Boundary terms in a cluster bound for the periodic Anderson model on the square lattice at n = 2

Spin-½ electrons move on an infinite two-dimensional lattice. Each site i also has a second orbital, labelled i′. The bond vectors, in the lattice basis, are (1,0), (0,1). Each site has four bonds.

  H = −Σ_bonds t T_ij + Σ_sites [U₂ d_i′ − v T_ii′],

with T_ij = Σ_σ (c†_iσ c_jσ + h.c.), n_i = n_i↑ + n_i↓ and d_i = n_i↑ n_i↓. Here t = 1, U₂ = 8 and v = 1. There are n = 2 electrons per site, and e is the ground-state energy per site.

Take the cluster 00 01 10, with sites numbered 1 to 3 in that order. Sites are named by position, so 10 is the site at (1,0). Which equalities between the means of equivalent operators raise its lower bound on e most, once the weights of H's own terms are optimized?

Bounds are rounded outwards (lower ones down, upper ones up). Gaps and percentages come from the printed numbers.

Averaging a ground state over the lattice's symmetries keeps its energy and gives equivalent terms equal means. So if a cluster operator h has the same total coefficient, for each type of term, as one cell of H − μ Σ (n_i + n_i′), then e − 2μ = ⟨h⟩, which is at least the lowest level λ of h over all sectors of particle number and Sᶻ. Each bound has its own best μ, and a cluster's means refer to a mixture of the lowest states of h with the right density. The cluster has the bonds 12 13. Equal weights give
  h = −(1/3)(T_11′ + T_22′ + T_33′) − (T_12 + T_13) + (8/3)(d_1′ + d_2′ + d_3′) − μ[(1/3)(n_1 + n_1′ + n_2 + n_2′ + n_3 + n_3′)],
and e ≥ −3.4036 at μ ≈ 0.87. The largest sector has 400 states. Some of the means that should agree are (uncertified)
  T_11′ 0.411, T_22′ 0.941;
  n_1 1.027, n_2 1.257;
  n_1′ 0.950, n_2′ 0.754.
The optimized weights, at μ = 0.41, round to
  h = −0.99 T_11′ − 0.01(T_22′ + T_33′)/2 − 2(T_12 + T_13)/2 + 7.92 d_1′ + 0.08(d_2′ + d_3′)/2 − 0.41 n_1 − 0.4 n_1′ − 0.01(n_2′ + n_3′)/2.
With 0, 1, 2, … electrons the lowest levels are about 0.00, −2.01, −3.94, −4.004, −4.012, −4.019, −4.019, −4.015, −3.980, −3.94, −3.02, −1.29, 6.36. The proved minimum gives e ≥ −4.0190 + 0.41 × 2 = −3.1990.

Upper bounds come from trial states. Uncorrelated sites, filled at random so as to minimize just the on-site terms, have energy about −1.5231. A Hartree–Fock state in a doubled cell (local spins up to 0.37 per orbital, hardly any net spin) gives e ≤ −2.1298. Separate strips holding 4/5 of the bonds, in matrix-product states of bond dimension 120, give e ≤ −2.0875. A gap is the distance from a lower bound to −2.1298, relative to the energy −1.5231 + 2.1298 = 0.6067 gained over the uncorrelated sites.

If operators F and G are equivalent in the lattice, a multiple of F − G may be added to h, and the best one forces ⟨F⟩ = ⟨G⟩. Below, operators are averaged over the permutations generated by (2 3). We write S_i for the spin at i, X_ij = Σ_σ (c†_iσ c_jσ + h.c.) n_i,−σ, Y_ij = Σ_σ (c†_iσ c_jσ + h.c.)(n_i,−σ − n_j,−σ)², S_ij = ½ c†_i σ c_j + h.c. (σ being the Pauli matrices) and R_kij = c†_k↑ c†_k↓ (c_i↓ c_j↑ + c_j↓ c_i↑) + h.c. For the five types of operator whose means disagree most, among simple ones on up to three orbitals, imposing just the most violated relation gives
  n_2 T_12′ − n_1 T_1′2, with mean 0.249: e ≥ −3.1768;
  T_12′ − T_1′2, with mean 0.239: e ≥ −3.1705;
  n_1′ T_12′ − n_2′ T_1′2, with mean 0.215: e ≥ −3.1785;
  S_2′·S_1′2 − S_1′·S_12′, with mean 0.205: e ≥ −3.1988;
  n_2 S_1·S_1′ − n_1 S_2·S_2′, with mean 0.176: e ≥ −3.1819.
Each step below makes such trials and keeps the best, reoptimizing all coefficients. An arrow is a translation, and ~ another symmetry.
step | F | G | their sites | ⟨F⟩, ⟨G⟩ before | both after | lower bound | its rise as a share of the starting gap
1 | T_12′ | T_1′2 | 00 01 ~ 00 01 | −0.001, −0.240 | −0.132 | −3.1705 | 2.7%
2 | X_1′2 | X_2′1 | 00 01 ~ 01 00 | 0.065, −0.038 | 0.052 | −3.1465 | 2.2%
3 | S_2′·S_12 | S_1′·S_12 | 01 00 ~ 00 01 | 0.040, −0.011 | −0.013 | −3.1407 | 0.5%
4 | Y_22′ | Y_11′ | 01 → 00 | 0.475, 0.433 | 0.439 | −3.1398 | 0.1%
5 | R_212′ | R_11′2 | 01 00 ~ 00 01 | 0.220, 0.205 | 0.208 | −3.1390 | 0.1%
6 | X_1′2′ | X_2′1′ | 00 01 ~ 01 00 | −0.001, −0.017 | 0.002 | −3.1388 | 0.02%

At step 3 the largest mismatch, 0.074 between n_1 S_1′·S_2 and n_2 S_1·S_2′, would have gained 0.0017, against 0.0058 for the one kept.

Optimizing the weights of H's terms imposes 4 relations and gives −3.1990. Whole families (on any orbitals, primed or not), with P_ij = c†_i↑ c†_i↓ c_j↓ c_j↑ + h.c., add to that:
family | more relations | lower bound | share of that gap closed
+ n_k T_ij | 6 | −3.1653 | 3.2%
+ T_ij | 1 | −3.1705 | 2.7%
+ n_k S_i·S_j | 6 | −3.1716 | 2.6%
+ X_ij | 6 | −3.1754 | 2.2%
+ S_i·S_j | 2 | −3.1781 | 2.0%
+ Y_ij | 2 | −3.1817 | 1.6%
+ R_kij | 6 | −3.1824 | 1.6%
+ n_i d_j | 6 | −3.1884 | 1.0%
+ S_k·S_ij | 6 | −3.1886 | 1.0%
+ d_k T_ij | 6 | −3.1893 | 0.9%
+ n_k n_i n_j | 2 | −3.1893 | 0.9%
+ d_k S_i·S_j | 6 | −3.1895 | 0.9%
+ n_i n_j | 2 | −3.1919 | 0.7%
+ P_ij | 2 | −3.1933 | 0.5%
+ d_i | 1 | −3.1953 | 0.3%
+ d_i d_j | 2 | −3.1966 | 0.2%
+ the families on up to two orbitals together | 24 | −3.1429 | 5.2%
+ the families on up to three orbitals together | 62 | −3.1348 | 6.0%
The first eight families' largest mismatches at the optimized weights are n_2 T_12′ −0.232 against n_1 T_1′2 −0.481; T_12′ −0.001 against T_1′2 −0.240; n_2 S_1·S_1′ −0.098 against n_1 S_2·S_2′ −0.274; X_22′ 0.484 against X_11′ 0.425; S_1·S_1′ −0.086 against S_2·S_2′ −0.229; Y_22′ 0.555 against Y_11′ 0.452; R_122′ 0.001 against R_211′ −0.090; n_2 d_1 0.250 against n_1 d_2 0.186.
The last row took 4 s from a warm start, and the six chosen relations reach 94% of its gain over their starting point.

The gap 1.0050 of the best bound splits among the terms of H by the difference of their uncertified means:
term | coefficient per site | mean in the bound | in the best trial state | part of the gap
d_i′ | 8 | 0.00582 | 0.01195 | 0.049
T_ii′ | −1 | 0.62955 | 0.86153 | −0.232
T_ij | −2 | 1.27587 | 0.68198 | 1.188

Result: −3.1348 ≤ e ≤ −2.1298, a gap of 166%. The lower bound comes from adding the families on up to three orbitals together, by a separate certificate that is not shown.